Forces and potentials from energy bounds for ¹Σg⁺, ³Σu⁺ and ¹Σu⁺ in F₂¹⁶⁺ at R = 0.4 bohr

Two electrons move in the continuum around fixed nuclei: F(1) and F(2) are a distance R apart, where R = 0.4. In atomic units Ĥ = h₁ + h₂ + 1/r₁₂, with h = −∇²/2 − 9/r_F(1) − 9/r_F(2). Energies omit the nuclear repulsion, 81/0.4 = 202.5. The point group is D∞h, of whose rotations about the z axis only multiples of 45° are used to sort the states. In each of the sectors ¹Σg⁺ (totally symmetric), ³Σu⁺ (transforming like z) and ¹Σu⁺, the levels are E₀ ≤ E₁ ≤ …, with each multiplet counted once. What does an enclosure of E₀ prove about the exact state?

Bounds are rounded outwards (lower ones and ρ down, upper ones up), and the factor 2λ + 2c − s is rounded up. Relative widths come from the printed numbers.

Certified lower bounds on the levels of h include −67.679 (1σg), −56.740 (1σu), −24.269 (2σg) and −20.138 (2σu). Their sums bound the levels of Ĥ, as the repulsion is positive. Bazley's projection, 1/r₁₂ ≥ (Q r₁₂ Q)⁻¹ with Q spanned by the pairs of 20 orbitals, restores part of it:

sector | some low configurations without repulsion | Bazley's E₀ ≥ | Bazley's E₁ ≥
¹Σg⁺ | (1σg)² −135.358, (1σu)² −113.480, 1σg 2σg −91.948 | −131.458 | −109.654
³Σu⁺ | 1σg 1σu −124.419, 1σg 2σu −87.817, 1σu 2σg −81.009 | −121.923 | −86.162
¹Σu⁺ | 1σg 1σu −124.419, 1σg 2σu −87.817, 1σu 2σg −81.009 | −119.352 | −86.042

A normalized ψ of K correlated Gaussians has λ = ⟨Ĥ⟩ and r = (Ĥ − λ)ψ. Even with half its kinetic energy, h is certified to stay above −111. So with T the electrons' kinetic energy and any s > 0, Ĥ + c ≥ (T + s)/2 for c = 222 + s/2. Given ρ ≤ E₁ and μ ≥ ⟨r|(Ĥ + c)⁻¹|r⟩, the weighted Temple inequality bounds λ − E₀ by ε = μ(ρ + c)/(ρ − λ). Where Bazley's bound on E₀ is closer, ε is the distance to that. The part χ of ψ orthogonal to the exact state lies above ρ and has ⟨χ|Ĥ − E₀|χ⟩ ≤ ε, so ‖χ‖² ≤ b = ε/(ρ − λ) and ⟨χ|T|χ⟩ ≤ τ = 2ε + (2λ + 2c − s)b. By hydrogen's inequality ⟨χ|1/r|χ⟩ ≤ ‖χ‖‖∇χ‖, its 1/r₁₂ is at most √(bτ), and its Σ1/r over both electrons twice that. For an operator A ≥ 0, √⟨A⟩ obeys the triangle inequality, so the exact mean lies between the two values (√⟨ψ|A|ψ⟩ ± √⟨χ|A|χ⟩)², once the larger is divided by 1 − b. Each step is rounded outwards, with μ covering the rounding of λ, and each ± has one more unit in its last digit for the rounding of the root before it.

¹Σg⁺ has ρ = −109.66, s = 50 and c = 247. Some smaller bases give:

K | λ | μ | ε | b | τ | √(T in ψ) ± √τ | exact T
16 | −131.159 | 0.0513 | 0.299 | 0.0140 | 3.15 | 8.41 ± 1.79 | [43, 106]
32 | −131.1778 | 0.00428 | 0.0274 | 0.00128 | 0.288 | 8.412 ± 0.538 | [61, 81]
64 | −131.17939 | 0.000249 | 0.00159 | 7.39×10⁻⁵ | 0.0167 | 8.412 ± 0.131 | [68.5, 73.0]

At K = 128 (10 s), λ = −131.179479 and μ = 1.93×10⁻⁵. Rounding up, ε = 0.000124, b = 0.000124/21.519479 = 5.77×10⁻⁶, τ = 2·0.000124 + 181.65·5.77×10⁻⁶ = 0.00130 and √(bτ) = 8.67×10⁻⁵.

A | mean in ψ | its root ± √(bound in χ) | exact mean | relative width
T | 70.76286 | 8.4121 ± 0.0362 | [70.1, 71.4] | 1.8%
1/r₁₂ | 4.000171 | 2.00004 ± 0.00933 | [3.962, 4.038] | 1.9%
Σ1/r_F(1) | 11.44125 | 3.3825 ± 0.0133 | [11.35, 11.54] | 1.7%

³Σu⁺ has ρ = −86.17, s = 50 and c = 247. Some smaller bases give:

K | λ | μ | ε | b | τ | √(T in ψ) ± √τ | exact T
16 | −121.8657 | 0.0219 | 0.0573 | 0.00161 | 0.438 | 9.473 ± 0.663 | [77, 103]
32 | −121.87378 | 0.00196 | 0.00883 | 0.000248 | 0.0674 | 9.472 ± 0.261 | [84.8, 94.8]
64 | −121.874471 | 0.000110 | 0.000496 | 1.39×10⁻⁵ | 0.00378 | 9.4725 ± 0.0616 | [88.5, 91.0]

At K = 128 (9.9 s), λ = −121.8745061 and μ = 1.19×10⁻⁵. Rounding up, ε = 0.0000537, b = 0.0000537/35.7045061 = 1.51×10⁻⁶, τ = 2·0.0000537 + 200.26·1.51×10⁻⁶ = 0.000410 and √(bτ) = 2.49×10⁻⁵.

A | mean in ψ | its root ± √(bound in χ) | exact mean | relative width
T | 89.72778 | 9.4725 ± 0.0204 | [89.34, 90.12] | 0.87%
1/r₁₂ | 2.519553 | 1.58731 ± 0.00500 | [2.503, 2.536] | 1.3%
Σ1/r_F(1) | 11.895658 | 3.44901 ± 0.00707 | [11.846, 11.945] | 0.83%

¹Σu⁺ has ρ = −86.05, s = 50 and c = 247. Some smaller bases give:

K | λ | μ | ε | b | τ | √(T in ψ) ± √τ | exact T
16 | −118.682 | 0.0375 | 0.185 | 0.00567 | 1.55 | 9.24 ± 1.26 | [63, 111]
32 | −118.6957 | 0.00359 | 0.0177 | 0.000543 | 0.148 | 9.241 ± 0.386 | [78, 93]
64 | −118.69706 | 0.000224 | 0.00111 | 3.40×10⁻⁵ | 0.00925 | 9.2414 ± 0.0963 | [83.6, 87.2]

At K = 128 (9.9 s), λ = −118.6971410 and μ = 1.73×10⁻⁵. Rounding up, ε = 0.0000853, b = 0.0000853/32.6471410 = 2.62×10⁻⁶, τ = 2·0.0000853 + 206.61·2.62×10⁻⁶ = 0.000712 and √(bτ) = 4.32×10⁻⁵.

A | mean in ψ | its root ± √(bound in χ) | exact mean | relative width
T | 85.40411 | 9.2414 ± 0.0268 | [84.90, 85.90] | 1.2%
1/r₁₂ | 5.569289 | 2.35993 ± 0.00659 | [5.538, 5.601] | 1.1%
Σ1/r_F(1) | 11.648363 | 3.41297 ± 0.00931 | [11.58, 11.72] | 1.2%

The total energy E is E₀ ∈ [λ − ε, λ] plus the centres' own 202.5. The virial theorem gives the force on a uniform stretch, −R dE/dR = E + ⟨T⟩:

state | E | E + ⟨T⟩ | dE/dR | the frame tends to
¹Σg⁺ | [71.3203, 71.3206] | [141.4203, 142.7206] | [−356.9, −353.5] | expand
³Σu⁺ | [80.6254, 80.6255] | [169.9654, 170.7455] | [−426.9, −424.9] | expand
¹Σu⁺ | [83.8027, 83.8029] | [168.7027, 169.7029] | [−424.3, −421.7] | expand

The exact means are ordered as follows.
T: ¹Σg⁺ < ¹Σu⁺ < ³Σu⁺
1/r₁₂: ³Σu⁺ < ¹Σg⁺ < ¹Σu⁺
Σ1/r_F(1): ¹Σg⁺ < ¹Σu⁺ < ³Σu⁺